A lower bound worked in full for H₂GeNH, (4e, 4o)

The model geometry is planar Cs, with these bond lengths in Å: Ge–N 1.70; N–H1 1.02; Ge–H2 1.53; Ge–H3 1.55. Angles: H2–Ge–N 117°, H3–Ge–N 130°, H1–N–Ge 114°. Dihedral: H2–Ge–N–H1 180°. H is the Coulomb Hamiltonian of 4 electrons in the 4 natural orbitals of a ¹A′ CASSCF/cc-pVDZ solution, with 19 inner orbitals (15 a′, 4 a″) kept full.

Orbitals (Cs labels; main atomic weights):
1 (a′): σ(Ge–N); N 2p 65%, Ge 4p 20%
2 (a″): π(Ge–N); N 2p 63%, Ge 4p 36%
3 (a″): π*(Ge–N); Ge 4p 60%, N 2p 37%
4 (a′): σ*(Ge–N); Ge 4s 28%, N 2p 26%, Ge 4p 24%

With E_pq = Σ_σ a†_pσ a_qσ, and leaving out the constant energy of the nuclei and inner orbitals, H = Σ h_pq E_pq + ½ Σ (pq|rs)(E_pq E_rs − δ_qr E_ps). The integrals below, rounded to whole millihartrees (mEh), define this finite model, whose lower bounds say nothing about the continuum. Those not related to them by permutation symmetry are zero.
h₁₁ = −2014, h₂₂ = −1684, h₃₃ = −1357, h₄₄ = −1317, h₁₄ = −312, h₂₃ = 353
(11|11) = 576, (22|22) = 445, (33|33) = 427, (44|44) = 539, (11|22) = 457, (11|33) = 432, (11|44) = 537, (22|33) = 422, (22|44) = 440, (33|44) = 435
(12|12) = 35, (13|13) = 16, (14|14) = 144, (23|23) = 141, (24|24) = 25, (34|34) = 38
(11|14) = 124, (11|23) = −116, (12|13) = −3, (12|24) = −1, (12|34) = −32, (13|24) = −19, (13|34) = −1, (14|22) = 93, (14|23) = −114, (14|33) = 81, (14|44) = 114, (22|23) = −118, (23|33) = −97, (23|44) = −100, (24|34) = 4

Enclose its lowest singlet energy E by a trial state and a certificate short enough to check.

Energy bounds are rounded outwards (lower ones down, upper ones up), and floors on eigenvalues and the certificate's constant are rounded down. Gaps come from the printed energies.

The determinant Φ with occupations |2200⟩ has E₀ = 2h₁₁ + 2h₂₂ + (11|11) + (22|22) + 4(11|22) − 2(12|12) = −4617. These orthogonal functions have its spin:
E₃₂E₄₁Φ, with squared norm 4 and coupling to Φ −2(13|24) + 4(14|23) = −418
E₃₂²Φ/2, with coupling to Φ (23|23) = 141, lies −2h₂₂ + 2h₃₃ − (22|22) + (33|33) − 4(11|22) + 4(11|33) + 2(12|12) − 2(13|13) = 574 above it
E₄₁²Φ/2, with coupling to Φ (14|14) = 144
E₃₁²E₄₂²Φ/4, with coupling to Φ 0
On Φ and these, H − E₀ has the lower triangle [0; −418, 4784; 141, −392, 574; 144, −392, 0, 1309; 0, −418, 144, 141, 1899]. The coefficients 1, 0.06, −0.19, −0.09, 0.03 give E ≤ −4617 − 70.1408/1.0595 ≤ −4683.20. Full CI, which is numerically exact, gives E ≤ −4686.587, so the correlation energy E₀ − E is 69.587 mEh.

On 4 electrons, H is a sum over pairs of K = (h + h′)/3 + v, where h and h′ act on the pair's two electrons and v is their repulsion. A singlet has on average 3 singlet and 3 triplet pairs. Each costs at least K's lowest eigenvalue for its spin (the D condition). The normalized pair 11 has 2×(−2014)/3 + 576 = −766.7, and 12 has (−2014 − 1684)/3 + 457 ± 35. Here are K's blocks, as rounded lower triangles, each with a floor on its eigenvalues that was proved by exact elimination.
Singlet 11, 14, 22, 23, 33, 44: [−766.7; 28.3, −429.3; 35.0, −1.4, −677.7; −4.2, −51.0, −0.5, −450.7; 16.0, −1.4, 141.0, 29.2, −477.7; 144.0, 14.1, 25.0, 5.7, 38.0, −339.0] ≥ −819.4
Singlet 12, 13, 24, 34: [−740.7; −1.3, −675.7; −12.0, −146.0, −535.3; −133.0, −24.0, 21.7, −418.3] ≥ −792.6
Triplet 12, 13, 24, 34: [−810.7; 4.7, −707.7; 10.0, 82.0, −585.3; 95.0, 22.0, 13.7, −494.3] ≥ −837.3
Triplet 14, 23: [−717.3; −13.0, −732.7] ≥ −740.2
So E ≥ −3×819.4 − 3×837.3 = −4970.1, a gap of 407% of the correlation energy.

Holes give the Q condition. The full shell has the Fock elements F₁₁ = −2014 + 576 + 2×457 − 35 + 2×432 − 16 + 2×537 − 144 = 1219, F₂₂ = −1684 + 445 + 2×457 − 35 + 2×422 − 141 + 2×440 − 25 = 1198, F₃₃ = −1357 + 427 + 2×432 − 16 + 2×422 − 141 + 2×435 − 38 = 1453, F₄₄ = −1317 + 539 + 2×537 − 144 + 2×440 − 25 + 2×435 − 38 = 1839, F₁₄ = 276 and F₂₃ = −295, and the energy tr(h + F) = −663. Its 4 holes have −F for h and the same repulsion, and form 3 singlet and 3 triplet pairs.
Singlet 11, 14, 22, 23, 33, 44: [−236.7; 45.3, −338.3; 35.0, −1.4, −353.7; −4.2, −51.0, −27.8, −320.7; 16.0, −1.4, 141.0, 1.9, −541.7; 144.0, 31.1, 25.0, 5.7, 38.0, −687.0] ≥ −735.7
Singlet 12, 13, 24, 34: [−313.7; −20.7, −442.7; 0, −146.0, −547.3; −133.0, −12.0, 2.3, −624.3] ≥ −677.2
Triplet 12, 13, 24, 34: [−383.7; −14.7, −474.7; −2.0, 82.0, −597.3; 95.0, 10.0, −5.7, −700.3] ≥ −728.3
Triplet 14, 23: [−626.3; −13.0, −602.7] ≥ −632.1
So E ≥ −663 − 3×735.7 − 3×728.3 = −5055.0, a gap of 529%.

Subtracting squares first does better. Let γ_pq = ⟨E_pq⟩ and Γ_pq,rs = Σ_στ ⟨a†_pσ a†_qτ a_sτ a_rσ⟩ = Γ_qp,sr = Γ_rs,pq in a real state, so that ⟨H⟩ = Σ h_pq γ_pq + ½ Σ (pr|qs) Γ_pq,rs. ‖B‖² is ⟨B†B⟩ summed over any spin components, P†_pq = a†_p↑a†_q↓ + a†_q↑a†_p↓ (one term if p = q), T†_pq creates a normalized triplet pair, and σ_pq = a†_p σ a_q with Pauli's matrices.
s₁ = ‖E₁₄ − 0.58E₂₃ − 0.26E₃₂ + 0.18E₄₁‖² = 0.0324γ₁₁ + 0.0676γ₂₂ + 0.3364γ₃₃ + γ₄₄ + 1.0324Γ₁₄,₄₁ + 0.404Γ₂₃,₃₂ + 0.36Γ₁₁,₄₄ − 0.7288Γ₁₂,₄₃ − 1.2536Γ₁₃,₄₂ + 0.3016Γ₂₂,₃₃
s₂ = ‖T†₁₄‖² = 3 − 1.5γ₁₁ − 1.5γ₄₄ + 0.5Γ₁₄,₁₄ − 0.5Γ₁₄,₄₁
s₃ = ‖P†₁₁ + 0.99P†₂₂ + 0.26P†₃₃ + 0.15P†₄₄‖² = 2.0702 − γ₁₁ − 0.9801γ₂₂ − 0.0676γ₃₃ − 0.0225γ₄₄ + 0.5Γ₁₁,₁₁ + 0.49005Γ₂₂,₂₂ + 0.0338Γ₃₃,₃₃ + 0.01125Γ₄₄,₄₄ + 0.99Γ₁₁,₂₂ + 0.26Γ₁₁,₃₃ + 0.15Γ₁₁,₄₄ + 0.2574Γ₂₂,₃₃ + 0.1485Γ₂₂,₄₄ + 0.039Γ₃₃,₄₄
s₄ = ‖E₁₂ − 0.68E₄₃ − 0.19E₁₃‖² = γ₂₂ + 0.4985γ₃₃ − 0.38γ₂₃ + Γ₁₂,₂₁ + 0.0361Γ₁₃,₃₁ + 0.4624Γ₃₄,₄₃ − 0.38Γ₁₂,₃₁ − 1.36Γ₁₃,₂₄ + 0.2584Γ₁₃,₃₄
s₅ = ‖P†₁₁ + 0.31P†₁₄ + 0.11P†₄₄‖² = 1.2043 − 1.0961γ₁₁ − 0.1082γ₄₄ − 0.6882γ₁₄ + 0.5Γ₁₁,₁₁ + 0.0961Γ₁₄,₁₄ + 0.0961Γ₁₄,₄₁ + 0.00605Γ₄₄,₄₄ + 0.62Γ₁₁,₁₄ + 0.11Γ₁₁,₄₄ + 0.0682Γ₁₄,₄₄
s₆ = ‖E₁₃ + 0.3E₁₂ + 0.16E₄₃‖² = 0.09γ₂₂ + 1.0256γ₃₃ + 0.6γ₂₃ + 0.09Γ₁₂,₂₁ + Γ₁₃,₃₁ + 0.0256Γ₃₄,₄₃ + 0.6Γ₁₂,₃₁ + 0.096Γ₁₃,₂₄ + 0.32Γ₁₃,₃₄
s₇ = ‖E₂₄ − 0.58E₁₃ + 0.04E₄₂‖² = 0.0016γ₂₂ + 0.3364γ₃₃ + γ₄₄ + 0.3364Γ₁₃,₃₁ + 1.0016Γ₂₄,₄₂ − 0.0464Γ₁₂,₃₄ − 1.16Γ₁₄,₃₂ + 0.08Γ₂₂,₄₄
s₈ = ‖σ₁₄ − 0.75σ₂₃ + 0.19σ₃₂ − 0.13σ₄₁‖² = 0.0507γ₁₁ + 0.1083γ₂₂ + 1.6875γ₃₃ + 3γ₄₄ − 2.0338Γ₁₄,₁₄ − 1.0169Γ₁₄,₄₁ − 1.1972Γ₂₃,₂₃ − 0.5986Γ₂₃,₃₂ + 0.78Γ₁₁,₄₄ − 1.15Γ₁₂,₃₄ − 0.575Γ₁₂,₄₃ + 3.0988Γ₁₃,₂₄ + 1.5494Γ₁₃,₄₂ + 0.855Γ₂₂,₃₃
s₉ = ‖E₂₃ + 0.63E₁₄ + 0.11E₃₂ − 0.07E₄₁‖² = 0.0049γ₁₁ + 0.0121γ₂₂ + γ₃₃ + 0.3969γ₄₄ + 0.4018Γ₁₄,₄₁ + 1.0121Γ₂₃,₃₂ − 0.0882Γ₁₁,₄₄ − 0.0014Γ₁₂,₄₃ + 1.2446Γ₁₃,₄₂ + 0.22Γ₂₂,₃₃
s₁₀ = ‖P†₁₁ − 0.98P†₂₂ − 0.15P†₃₃ + 0.06P†₄₄‖² = 1.9865 − γ₁₁ − 0.9604γ₂₂ − 0.0225γ₃₃ − 0.0036γ₄₄ + 0.5Γ₁₁,₁₁ + 0.4802Γ₂₂,₂₂ + 0.01125Γ₃₃,₃₃ + 0.0018Γ₄₄,₄₄ − 0.98Γ₁₁,₂₂ − 0.15Γ₁₁,₃₃ + 0.06Γ₁₁,₄₄ + 0.147Γ₂₂,₃₃ − 0.0588Γ₂₂,₄₄ − 0.009Γ₃₃,₄₄

In ⟨H⟩ − 275s₁ − 54.6s₂ − 40s₃ − 72.4s₄ − 92s₅ − 25.9s₆ − 75.1s₇ − 16s₈ − 52s₉ − 7s₁₀, these coefficients change:
constant: −3×54.6 − 2.0702×40 − 1.2043×92 − 1.9865×7 ≥ −371.31
γ₁₁: −2014 − 0.0324×275 + 1.5×54.6 + 40 + 1.0961×92 − 0.0507×16 − 0.0049×52 + 7 ≈ −1794.23
γ₂₂: −1684 − 0.0676×275 + 0.9801×40 − 72.4 − 0.09×25.9 − 0.0016×75.1 − 0.1083×16 − 0.0121×52 + 0.9604×7 ≈ −1733.88
γ₃₃: −1357 − 0.3364×275 + 0.0676×40 − 0.4985×72.4 − 1.0256×25.9 − 0.3364×75.1 − 1.6875×16 − 52 + 0.0225×7 ≈ −1613.57
γ₄₄: −1317 − 275 + 1.5×54.6 + 0.0225×40 + 0.1082×92 − 75.1 − 3×16 − 0.3969×52 + 0.0036×7 ≈ −1642.96
γ₁₄: −624 + 0.6882×92 ≈ −560.69
γ₂₃: 706 + 0.38×72.4 − 0.6×25.9 ≈ 717.97
Γ₁₁,₁₁: 288 − 0.5×40 − 0.5×92 − 0.5×7 = 218.5
Γ₁₂,₂₁: 35 − 72.4 − 0.09×25.9 ≈ −39.73
Γ₁₃,₃₁: 16 − 0.0361×72.4 − 25.9 − 0.3364×75.1 ≈ −37.78
Γ₁₄,₁₄: 537 − 0.5×54.6 − 0.0961×92 + 2.0338×16 ≈ 533.4
Γ₁₄,₄₁: 144 − 1.0324×275 + 0.5×54.6 − 0.0961×92 + 1.0169×16 − 0.4018×52 ≈ −126.07
Γ₂₂,₂₂: 222.5 − 0.49005×40 − 0.4802×7 ≈ 199.54
Γ₂₃,₂₃: 422 + 1.1972×16 ≈ 441.16
Γ₂₃,₃₂: 141 − 0.404×275 + 0.5986×16 − 1.0121×52 ≈ −13.15
Γ₂₄,₄₂: 25 − 1.0016×75.1 ≈ −50.22
Γ₃₃,₃₃: 213.5 − 0.0338×40 − 0.01125×7 ≈ 212.07
Γ₃₄,₄₃: 38 − 0.4624×72.4 − 0.0256×25.9 ≈ 3.86
Γ₄₄,₄₄: 269.5 − 0.01125×40 − 0.00605×92 − 0.0018×7 ≈ 268.48
Γ₁₁,₁₄: 248 − 0.62×92 = 190.96
Γ₁₁,₂₂: 35 − 0.99×40 + 0.98×7 = 2.26
Γ₁₁,₃₃: 16 − 0.26×40 + 0.15×7 = 6.65
Γ₁₁,₄₄: 144 − 0.36×275 − 0.15×40 − 0.11×92 − 0.78×16 + 0.0882×52 − 0.06×7 ≈ 20.57
Γ₁₂,₃₁: −6 + 0.38×72.4 − 0.6×25.9 ≈ 5.97
Γ₁₂,₃₄: −38 + 0.0464×75.1 + 1.15×16 ≈ −16.12
Γ₁₂,₄₃: −228 + 0.7288×275 + 0.575×16 + 0.0014×52 ≈ −18.31
Γ₁₃,₂₄: −64 + 1.36×72.4 − 0.096×25.9 − 3.0988×16 ≈ −17.6
Γ₁₃,₃₄: −2 − 0.2584×72.4 − 0.32×25.9 ≈ −29
Γ₁₃,₄₂: −228 + 1.2536×275 − 1.5494×16 − 1.2446×52 ≈ 27.23
Γ₁₄,₃₂: −38 + 1.16×75.1 ≈ 49.12
Γ₁₄,₄₄: 228 − 0.0682×92 ≈ 221.73
Γ₂₂,₃₃: 141 − 0.3016×275 − 0.2574×40 − 0.855×16 − 0.22×52 − 0.147×7 ≈ 21.62
Γ₂₂,₄₄: 25 − 0.1485×40 − 0.08×75.1 + 0.0588×7 ≈ 13.46
Γ₃₃,₄₄: 38 − 0.039×40 + 0.009×7 ≈ 36.5
Sharing each, unrounded, among its equal moments gives new integrals, and a new K.
Singlet 11, 14, 22, 23, 33, 44: [−759.16; 2.87, −738.41; 2.26, −1.41, −756.84; −4.24, −7.44, 2.35, −687.81; 6.65, −1.41, 21.62, 32.05, −651.57; 20.57, 24.63, 13.46, 5.66, 36.50, −558.34] ≥ −761.84
Singlet 12, 13, 24, 34: [−758.77; 6.65, −741.71; −1.45, 4.81, −735.83; −17.21, −26.95, 23.66, −646.65] ≥ −761.85
Triplet 12, 13, 24, 34: [−679.31; 0.68, −666.16; −0.55, −22.42, −635.39; 1.10, −2.05, 15.66, −654.37] ≥ −679.41
Triplet 14, 23: [−486.26; −56.56, −661.51] ≥ −678.18
So E ≥ −371.31 − 3×761.85 − 3×679.41 = −4695.09, a gap of 12%, and with the short trial state −4695.09 ≤ E ≤ −4683.20.

What each square buys, with the weights optimized afresh each time:
square | E ≥ with those up to it | E ≥ with all but it
s₁ | −4867.8 | −4860.7
s₂ | −4806.0 | −4731.7
s₃ | −4751.3 | −4754.9
s₄ | −4724.7 | −4740.8
s₅ | −4703.9 | −4712.0
s₆ | −4702.3 | −4700.8
s₇ | −4701.3 | −4699.0
s₈ | −4698.3 | −4699.4
s₉ | −4695.4 | −4698.3
s₁₀ | −4695.0 | −4695.4

A semidefinite program over all squares of aa, a†a† and a†a (DQG) certifies −4688.72 (a gap of 3.1%, in 0.02 s). Adding T1 and T2′, the sums of two squares of cubic operators whose three-electron terms cancel, gives −4686.798 (a gap of 0.30%, in 0.04 s).